Counting the bound states of the well e^(−r) + 10e^(−5r)

In the continuum in three dimensions, H = −∇² + V(r) (ħ = 1, mass ½), with V(r) = −150(e^(−r) + 10e^(−5r)). For E = 0, −30 and −200, limit the number N(ℓ) of levels below E with angular momentum ℓ, and the total Σ(2ℓ + 1)N(ℓ).

Limits and their constants are rounded outwards to the digits shown (lower ones down, upper ones up), before being turned into whole counts. The tables' limits and the percentages come from the printed numbers.

In t = ln r, N(ℓ) counts the levels of −d²/dt² − q below −λ², where λ = ℓ + ½ and q = r²(E − V). At E = 0, q = 150r²(1 + 10e^(−4r))e^(−r), which peaks at r ≈ 2.0. As q ≤ 81.49 ≤ 9.5², only ℓ ≤ 8 can count (Hardy). Each nodal interval needs its own share of ∫q₊^p dt, where q₊ = max(q, 0) (Bargmann for p = 1, otherwise Glaser–Martin–Grosse–Thirring):
∫q₊ dt = 210, times 1/2, gives N ≤ 105.0/λ
∫q₊² dt = 71225/6 ≈ 11871, times 3/16, gives N ≤ 2226/λ³
∫q₊⁴ dt ≈ 5.1949×10⁷, times 945/8192, gives N ≤ 5993000/λ⁷
∫√q₊ dt ≈ 32.717, times 2/π, gives N ≤ 20.83, as V is monotonic (Calogero–Cohn)
Solvable wells in t, with y ∝ r^b, give both limits. Morse's c + A(2y − y²) has ⌈(√A − √(λ² − c))/|b| − ½⌉ levels. Pöschl and Teller's c + Ay/(1 + y)² has ⌈(√(A + b²/4) − 2√(λ² − c))/b − ½⌉ levels. A negative count means none. Interval arithmetic proves:
(a) Aimed at ℓ = 6, y = √(r/1.8) allows q ≥ −47.15 + 120(2y − y²), so N ≥ ⌈21.408 − 2√(λ² + 47.15)⌉.
(b) Aimed at ℓ = 0, y = (r/2)^(2/3) allows q ≥ −10.98 + 83(2y − y²), so N ≥ ⌈13.165 − 3√(λ² + 10.98)/2⌉.
(c) Aimed at ℓ = 6, y = (r/1.4)^(3/2) allows q ≤ 16.24 + 292y/(1 + y)², so N ≤ ⌈10.903 − 4√(λ² − 16.24)/3⌉ for λ² > 16.24.
(d) Aimed at ℓ = 0, y = (r/1.2)^(3/2) allows q ≤ 480y/(1 + y)², so N ≤ ⌈14.115 − 4λ/3⌉.
The table has the three integral limits that depend on λ, which are to be rounded down, and the lettered ones, which are to be rounded up. Then come the range that all the limits prove, Calogero and Cohn's included, and the true N from a validated node count.
ℓ | p=1 | p=2 | p=4 | (a) | (b) | (c) | (d) | proved | N
0 | 210 | 17900 | 768000000 | 7.63 | 8.13 | none | 13.45 | 9–14 | 10
1 | 70.0 | 660 | 351000 | 7.35 | 7.70 | none | 12.12 | 8–13 | 9
2 | 42.0 | 143 | 9820 | 6.79 | 6.93 | none | 10.79 | 7–11 | 8
3 | 30.0 | 51.92 | 932 | 5.99 | 5.93 | none | 9.45 | 6–10 | 7
4 | 23.4 | 24.5 | 161 | 4.98 | 4.78 | 8.24 | 8.12 | 5–9 | 6
5 | 19.1 | 13.4 | 39.4 | 3.81 | 3.53 | 5.92 | 6.79 | 4–6 | 5
6 | 16.2 | 8.11 | 12.3 | 2.49 | 2.22 | 4.11 | 5.45 | 3–5 | 4
7 | 14.0 | 5.28 | 4.49 | 1.07 | 0.86 | 2.47 | 4.12 | 2–3 | 2
8 | 12.4 | 3.63 | 1.87 | −0.45 | −0.52 | 0.93 | 2.79 | 0–1 | 1
The total, 334, is bracketed by 9 + 24 + 35 + 42 + 45 + 44 + 39 + 30 = 268 and 14 + 39 + 55 + 70 + 81 + 66 + 65 + 45 + 17 = 452. For ℓ ≤ 8, Bargmann alone allows 1878, and all the integrals 824. Numerically, as λ rises from ½, N drops at λ ≈ 1.32943, 2.43283, 3.41170, 4.30102, 5.11730, 5.86815, 6.55598, 7.16844, 7.77830 and 8.58542. These have Σλ ≈ 52.54857 and Σλ³ ≈ 2225.672, which are 50% and 99.99% of their Lieb–Thirring limits, 105.0 and 2226.

At E = −30, q = 30r²(−1 + 5e^(−r) + 50e^(−5r)), which peaks at r ≈ 0.53 and vanishes at 1.62. As q ≤ 46.15 ≤ 7.5², only ℓ ≤ 6 can count. The integrals are about 92.695, 3149.4, 4897100 and 18.750, so N ≤ 46.35/λ, 590.6/λ³, 565000/λ⁷ and 11.94.
(a) Aimed at ℓ = 4, y = r/0.58 allows q ≥ −6.31 + 52(2y − y²), so N ≥ ⌈6.711 − √(λ² + 6.31)⌉.
(b) Aimed at ℓ = 0, y = r/0.73 allows q ≥ −2.5 + 43(2y − y²), so N ≥ ⌈6.057 − √(λ² + 2.5)⌉.
(c) Aimed at ℓ = 4, y = (r/0.51)² allows q ≤ 4.5 + 188y/(1 + y)², so N ≤ ⌈6.374 − √(λ² − 4.5)⌉ for λ² > 4.5.
(d) Aimed at ℓ = 0, y = (r/0.45)² allows q ≤ 0.13 + 260y/(1 + y)², so N ≤ ⌈7.578 − √(λ² − 0.13)⌉.
ℓ | p=1 | p=2 | p=4 | (a) | (b) | (c) | (d) | proved | N
0 | 92.7 | 4730 | 72400000 | 4.14 | 4.39 | none | 7.24 | 5–8 | 6
1 | 30.9 | 175 | 33100 | 3.78 | 3.87 | none | 6.13 | 4–7 | 5
2 | 18.6 | 37.8 | 926 | 3.16 | 3.09 | 5.06 | 5.11 | 4–6 | 4
3 | 13.3 | 13.8 | 87.9 | 2.40 | 2.21 | 3.60 | 4.10 | 3–4 | 4
4 | 10.3 | 6.49 | 15.2 | 1.55 | 1.28 | 2.41 | 3.10 | 2–3 | 3
5 | 8.43 | 3.55 | 3.72 | 0.66 | 0.33 | 1.30 | 2.09 | 1–2 | 2
6 | 7.14 | 2.16 | 1.16 | −0.26 | −0.64 | 0.23 | 1.09 | 0–1 | 0
The total, 118, is bracketed by 5 + 12 + 20 + 21 + 18 + 11 = 87 and 8 + 21 + 30 + 28 + 27 + 22 + 13 = 149.

At E = −200, q = 50r²(−4 + 3e^(−r) + 30e^(−5r)), which peaks at r ≈ 0.29 and vanishes at 0.521. As q ≤ 22.23 ≤ 5.5², only ℓ ≤ 4 can count. The integrals are about 31.366, 485.59, 168810 and 9.8029, so N ≤ 15.69/λ, 91.05/λ³, 19480/λ⁷ and 6.25.
(a) Aimed at ℓ = 3, y = (r/0.29)^(5/4) allows q ≥ −3.02 + 25(2y − y²), so N ≥ ⌈3.500 − 4√(λ² + 3.02)/5⌉.
(b) Aimed at ℓ = 0, y = (r/0.3)^(3/2) allows q ≥ −0.26 + 22(2y − y²), so N ≥ ⌈2.626 − 2√(λ² + 0.26)/3⌉.
(c) Aimed at ℓ = 3, y = (r/0.26)³ allows q ≤ 4.72 + 76y/(1 + y)², so N ≤ ⌈2.449 − 2√(λ² − 4.72)/3⌉ for λ² > 4.72.
(d) Aimed at ℓ = 0, y = (r/0.21)^(5/2) allows q ≤ 0.2 + 124y/(1 + y)², so N ≤ ⌈3.983 − 4√(λ² − 0.2)/5⌉.
ℓ | p=1 | p=2 | p=4 | (a) | (b) | (c) | (d) | proved | N
0 | 31.4 | 729 | 2500000 | 2.05 | 2.14 | none | 3.81 | 3–4 | 3
1 | 10.5 | 26.98 | 1150 | 1.66 | 1.56 | none | 2.84 | 2–3 | 2
2 | 6.28 | 5.83 | 31.92 | 1.06 | 0.92 | 1.63 | 2.02 | 2 | 2
3 | 4.49 | 2.13 | 3.03 | 0.37 | 0.26 | 0.62 | 1.21 | 1 | 1
4 | 3.49 | 0.9992 | 0.53 | −0.36 | −0.40 | −0.17 | 0.41 | 0 | 0
The total, 26, is bracketed by 3 + 6 + 10 + 7 = 26 and 4 + 9 + 10 + 7 = 30.